Ising model on the stuffed kagome lattice: how to share the energy among clusters

The infinite stuffed kagome lattice consists of the integer points (x, y), of type A where x and y are both even and B elsewhere, with metric R² = x² + xy + y². Each site has a spin σ = ±1, and H = Σ J σᵢσⱼ − Σ h σᵢ, counting each pair once, with couplings labelled by symmetry class.

class | R² | example | pairs per site
1 | 1 | (0,0) to (1,0), A–B | 3/2
1′ | 1 | (1,0) to (0,1), B–B | 3/2

Bound the ground-state energy per site, E₀, for (J₁, J₁′, h) = (1, 1, 2), (−4, 3, 2) and (8, 5, 12).

With spatial averages M = ⟨σ⟩ and C = ⟨σᵢσⱼ⟩, the energy per site is E = (3/2)J₁C₁ + (3/2)J₁′C₁′ − (1/4)hM_A − (3/4)hM_B. If a cluster's energy ε averages to E over its symmetry images, then E₀ ≥ min ε. Equal shares divide each coefficient by the number of such terms in the cluster. Optimized shares, from a linear program, move weight between terms that are congruent under the lattice's symmetries. Consistent marginals also allow differences of congruent products that are not in H, which average to zero too. Every bound is checked exactly on all states. The clusters need not be nested, and a site's letter also stands for its value.

sites | cluster | terms in M_A, M_B, C₁, C₁′ | states up to symmetry
7 | a (0,−1), b (1,−1), c (−1,0), d (0,0), e (1,0), f (−1,1), g (0,1) | 1, 6, 6, 6 | 26
9 | a (0,0), b (1,0), c (2,0), d (0,1), e (1,1), f (2,1), g (0,2), k (1,2), l (2,2) | 4, 5, 10, 6 | 168
13 | a (1,−2), b (−1,−1), c (0,−1), d (1,−1), e (2,−1), f (−1,0), g (0,0), k (1,0), l (−2,1), m (−1,1), o (0,1), p (1,1), r (−1,2) | 1, 12, 6, 18 | 828

The 7-site cluster can be checked by hand. The table below lists its states up to symmetry, with their sums of the terms in M_A, M_B, C₁, C₁′, and their energies.
For (1, 1, 2), equal shares for (M_A, M_B, C₁, C₁′) are (−1/2, −1/4, 1/4, 1/4), which gives ε₁ ≥ −2.
For (−4, 3, 2), equal shares are (−1/2, −1/4, −1, 3/4), which gives ε₂ ≥ −5.
For (8, 5, 12), equal shares are (−3, −3/2, 2, 5/4), which gives ε₃ ≥ −21/2.

abcdefg | sums of its terms | 4ε₁ | 4ε₂ | 4ε₃
+++++++ | 1, 6, 6, 6 | 4 | −14 | 30
++++++− | 1, 4, 4, 2 | 0 | −16 | 6
+++++−− | 1, 2, 2, 2 | 0 | −6 | 2
++++−−+ | 1, 2, 2, −2 | −4 | −18 | −18
++++−−− | 1, 0, 0, 2 | 0 | 4 | −2
+++−+++ | −1, 6, −6, 6 | −4 | 38 | −42
+++−++− | −1, 4, −4, 2 | −4 | 20 | −34
+++−+−− | −1, 2, −2, 2 | 0 | 14 | −6
+++−−−+ | −1, 2, −2, −2 | −4 | 2 | −26
+++−−−− | −1, 0, 0, 2 | 4 | 8 | 22
++−+−++ | 1, 2, 2, −2 | −4 | −18 | −18
++−+−+− | 1, 0, 0, −2 | −4 | −8 | −22
++−+−−− | 1, −2, −2, 2 | 0 | 14 | −6
++−−−++ | −1, 2, −2, −2 | −4 | 2 | −26
++−−−+− | −1, 0, 0, −2 | 0 | −4 | 2
++−−−−− | −1, −2, 2, 2 | 8 | 2 | 50
+−−+++− | 1, 0, 0, −6 | −8 | −20 | −42
+−−++−− | 1, −2, −2, −2 | −4 | 2 | −26
+−−+−−+ | 1, −2, −2, −2 | −4 | 2 | −26
+−−+−−− | 1, −4, −4, 2 | 0 | 24 | −10
+−−−++− | −1, 0, 0, −6 | −4 | −16 | −18
+−−−+−− | −1, −2, 2, −2 | 4 | −10 | 30
+−−−−−+ | −1, −2, 2, −2 | 4 | −10 | 30
+−−−−−− | −1, −4, 4, 2 | 12 | −4 | 78
−−−+−−− | 1, −6, −6, 6 | 4 | 46 | 6
−−−−−−− | −1, −6, 6, 6 | 20 | 2 | 126

For (1, 1, 2), take σ = −1 only where x − y ≡ 0 mod 3 (12-site √3×√3 cell). Its moments (M_A, M_B, C₁, C₁′) are (1/3, 1/3, −1/3, −1/3), so E₀ ≤ −5/3. The table gives a lowest state of each cluster under equal shares, and its lower bounds. Gaps, in brackets, are relative to the ordering energy (a uniformly random configuration’s energy minus this one’s), 5/3. Consistent marginals gain nothing over optimized shares on these clusters. An entry “same” repeats the bound to its left.

sites | lowest state | equal | optimized
7 | +−−+++− | −2 (20%) | same
9 | −+−+−+−+− | −9/5 (8.0%) | −5/3
13 | ++−−+−+−+−−++ | −5/2 (50%) | −5/3

So E₀ = −5/3. On 9 sites equal shares pick −+−+−+−+−, which, averaged over the cluster's symmetries, gives ⟨ce⟩ = 1 but ⟨ab⟩ = −1, although these are congruent.

For (−4, 3, 2), take σ = −1 only at (0,1), with periods (2,0), (0,2) (4-site cell). Its moments are (1, 1/3, 1/3, −1/3), so E₀ ≤ −9/2. Gaps, in brackets, are relative to the ordering energy, 9/2. Consistent marginals gain nothing over optimized shares on these clusters.

sites | lowest state | equal | optimized
7 | +−−+++− | −5 (11%) | same
9 | ++++−++++ | −13/2 (44%) | −9/2
13 | −−++−+++−++−− | −8 (78%) | −9/2

So E₀ = −9/2.

For (8, 5, 12), take σ = −1 on type A and σ = +1 on type B. Its moments are (−1, 1, −1, 1), so E₀ ≤ −21/2. Gaps, in brackets, are relative to the ordering energy, 21/2. Consistent marginals gain nothing over optimized shares on these clusters.

sites | lowest state | equal | optimized
7 | +++−+++ | −21/2 | same
9 | −+−+−+−+− | −121/10 (15%) | −21/2
13 | ++−−+−+−+−−++ | −35/2 (67%) | −21/2

So E₀ = −21/2.

The linear programs for the two largest clusters took 0.07 s on 9 sites and 0.2 s on 13 sites.